Bounds on the magnetization of the Hubbard model with correlated hopping on a chain with triangles, four-rings and four sites per cell at n = 1

Spin-½ electrons move on an infinite one-dimensional lattice with sites A, B, C and D in each cell. Each cell's bonds, with the far end's cell offset in brackets, are of five types:
  α: A–C, B–C
  β: A–D, B–D
  γ: C–D
  δ: C–A(1), C–B(1)
  ζ: D–D(1)
Coordination numbers are 3 for A and B, and 5 for C and D.

  H = Σ_bonds [−t T_ij + κ(X_ij + X_ji)] + Σ_sites U d_i,

with T_ij = Σ_σ (c†_iσ c_jσ + h.c.), n_i = n_i↑ + n_i↓, d_i = n_i↑ n_i↓ and X_ij = Σ_σ (c†_iσ c_jσ + h.c.) n_i,−σ. Here t = 1, κ = 0.2 and U = 12. There is n = 1 electron per site. Let m be twice the total Sᶻ per site, and e(m) the lowest energy per site at that m. How large can m be in a ground state, with and without a field term −b m?

Bounds are rounded outwards (lower ones down, upper ones up), and the lines' intercepts down. Percentages come from the printed numbers, and the percentage of saturation is rounded up.

Lower bounds come from Anderson's argument. In a symmetry-averaged state equivalent terms have equal means, so one cell of H − μ Σ n_i − 2bSᶻ has the same mean as any cluster operator h with the same total coefficient for each type of term. That mean is at least the lowest level of h over all particle numbers, or the sum of these if several clusters share h. The equivalent sites are A ~ B. The coefficients are optimized on the sites C0 A1 C1 D1 (I) and A0 C0 D0 D1 (II), and then on A0 B0 C0 D0 A1 B1 C1 D1, there with T_ij and S_i·S_j allowed on further pairs (S_i the spin at i), in 22 s a point. Sites are named by position, so B1 is site B of cell 1. Upper bounds are from matrix-product states of bond dimension up to 56. The gap between the two is given relative to the energy 0.210 that the lowest trial state gains over uncorrelated sites, filled at random so as to minimize just the on-site terms. These have energy 0.

At m = 1/4, with sites numbered from 1 as listed, the coefficients on four sites, at μ = 6.51 and b = 0.22, round to
  h on I = −1.87 T_23 − 1.48 T_24 − 0.76 T_34 − 2 T_12 + 0.33 X_23 + 0.34 X_32 + 0.33 X_24 + 0.34 X_42 + 0.27 X_34 + 0.35 X_43 + 0.4 X_12 + 0.4 X_21 + 23.75 d_2 + 4.77 d_1 + 6.57 d_3 + 0.19 d_4 − 12.74 n_2 − 2.55 n_1 − 3.62 n_3 − 0.33 n_4 − 0.89 Sᶻ_2 − 0.33 Sᶻ_1 − 0.11 Sᶻ_3 − 0.08 Sᶻ_4.
  h on II = −0.13 T_12 − 0.52 T_13 − 0.24 T_23 − T_34 + 0.07 X_12 + 0.06 X_21 + 0.07 X_13 + 0.06 X_31 − 0.07 X_23 − 0.15 X_32 + 0.2 X_34 + 0.2 X_43 + 0.25 d_1 + 0.66 d_2 + 9.59 d_3 + 2.22 d_4 − 0.28 n_1 − 0.34 n_2 − 4.93 n_3 − 1.25 n_4 + 0.01 Sᶻ_1 − 0.22 Sᶻ_3 − 0.14 Sᶻ_4.
With 0, 1, 2, … electrons the lowest levels are about 0.00, −14.07, −18.20, −20.572, −20.566, −20.558, −18.30, −15.02, −3.20 on I; 0.00, −5.35, −6.72, −7.17, −7.341, −7.328, −7.03, −5.82, −0.88 on II. The proved minima give e ≥ [−20.5721 − 7.3411 + 6.51 × 4 + 0.22]/4 ≥ −0.414. A separate certificate, not shown, has less rounded coefficients, and its own minima over all particle numbers give −0.410.

At m = 5/6, the coefficients on four sites, at μ = 6.26 and b = 0.67, round to
  h on I = −0.16 T_23 − 0.56 T_24 − 0.19 T_34 − 2 T_12 − 0.92 X_23 − 0.56 X_32 − 0.31 X_24 − 0.15 X_42 + 0.03 X_34 + 0.02 X_43 + 0.4 X_12 + 0.4 X_21 + 19.36 d_2 + 4.18 d_1 + 4.2 d_3 − 0.03 d_4 − 8.89 n_2 − 2.81 n_1 − 1.51 n_3 + 0.06 n_4 − 1.93 Sᶻ_2 − 0.72 Sᶻ_1 − 0.22 Sᶻ_3 − 0.22 Sᶻ_4.
  h on II = −1.84 T_12 − 1.44 T_13 − 0.81 T_23 − T_34 + 1.32 X_12 + 0.96 X_21 + 0.71 X_13 + 0.55 X_31 + 0.17 X_23 + 0.18 X_32 + 0.2 X_34 + 0.2 X_43 + 4.64 d_1 + 3.62 d_2 + 12.13 d_3 − 0.1 d_4 − 3.63 n_1 − 1.94 n_2 − 6.27 n_3 − 0.05 n_4 − 0.75 Sᶻ_1 − 0.4 Sᶻ_2 − 0.71 Sᶻ_3 − 0.41 Sᶻ_4.
The levels are about 0.00, −10.44, −13.07, −14.701, −14.696, −14.688, −13.12, −10.54, 1.41 on I; 0.00, −7.79, −11.97, −13.030, −13.031, −13.030, −11.90, −9.82, −3.49 on II. The proved minima give e ≥ [−14.7014 − 13.0315 + 6.26 × 4 + 0.67 × 10/3]/4 ≥ −0.115. A separate certificate with less rounded coefficients gives −0.113.

The table's other lower bounds, including all those on 8 sites, come from separate certificates that are not shown. Unless stated otherwise, what follows uses the better lower bound in each row. Full polarization is m = 1. Each certificate holds at every m, as a line of slope b below e(m).
m | lower bound, 4 sites | lower bound, 8 sites | upper bound | gap | the better bound's line
0 | −0.437 | −0.274 | −0.210 | 30% | −0.274
1/4 | −0.410 | −0.274 | −0.206 | 32% | −0.275 + 0.004m
1/2 | −0.321 | −0.225 | −0.165 | 29% | −0.367 + 0.283m
2/3 | −0.224 | −0.174 | −0.120 | 26% | −0.38 + 0.308m
3/4 | −0.169 | −0.148 | −0.094 | 26% | −0.559 + 0.547m
5/6 | −0.113 | −0.099 | −0.065 | 16% | −0.592 + 0.591m
The fully polarized state is a single product state, with e(1) = 0 exactly.

Without a field, no line may lie above a trial energy at the ground state's m. Here the state with m = 0 reaches −0.210, so m ≤ (−0.210 + 0.380)/0.308 ≤ 0.56. That is 56% of saturation at most. By convexity and spin reversal e(0) is the minimum, so full polarization costs at least 0.000 + 0.210 = 0.21 and at most 0.000 + 0.274 = 0.274 per site. To beat the state with m = 5/6, saturation needs b ≥ (0.000 + 0.065)/(1/6) ≥ 0.390.

In a field, m minimizes e − bm. A line a + sm and a trial value Φ of e − bm then require a + (s − b)m ≤ Φ.
  At b = 0.12 the state with m = 1/4 reaches −0.236, so m ≤ (−0.236 + 0.592)/(0.591 − 0.12) ≤ 0.76.
  At b = 0.24 the state with m = 1/2 reaches −0.285, so m ≥ (−0.285 + 0.274)/(0 − 0.24) ≥ 0.04 and m ≤ (−0.285 + 0.592)/(0.591 − 0.24) ≤ 0.88.
  At b = 0.36 the state with m = 5/6 reaches −0.365, so m ≥ (−0.365 + 0.275)/(0.004 − 0.36) ≥ 0.25 and m ≤ (−0.365 + 0.592)/(0.591 − 0.36) ≤ 0.99.
  At b = 0.48 the state with m = 1 reaches −0.480, so m ≥ (−0.480 + 0.380)/(0.308 − 0.48) ≥ 0.58.

Convexity also brackets the field that holds a given m between chords (lower limits under 0.01 are left out):
  m = 1/4: b ≤ (−0.065 + 0.274)/(7/12) ≤ 0.36
  m = 1/2: b ≤ (0.000 + 0.225)/0.5 ≤ 0.45
  m = 2/3: b ≥ (−0.174 + 0.206)/(5/12) ≥ 0.07 and b ≤ (0.000 + 0.174)/(1/3) ≤ 0.53
  m = 3/4: b ≥ (−0.148 + 0.206)/0.5 ≥ 0.11 and b ≤ (0.000 + 0.148)/0.25 ≤ 0.60
  m = 5/6: b ≥ (−0.099 + 0.165)/(1/3) ≥ 0.19 and b ≤ (0.000 + 0.099)/(1/6) ≤ 0.60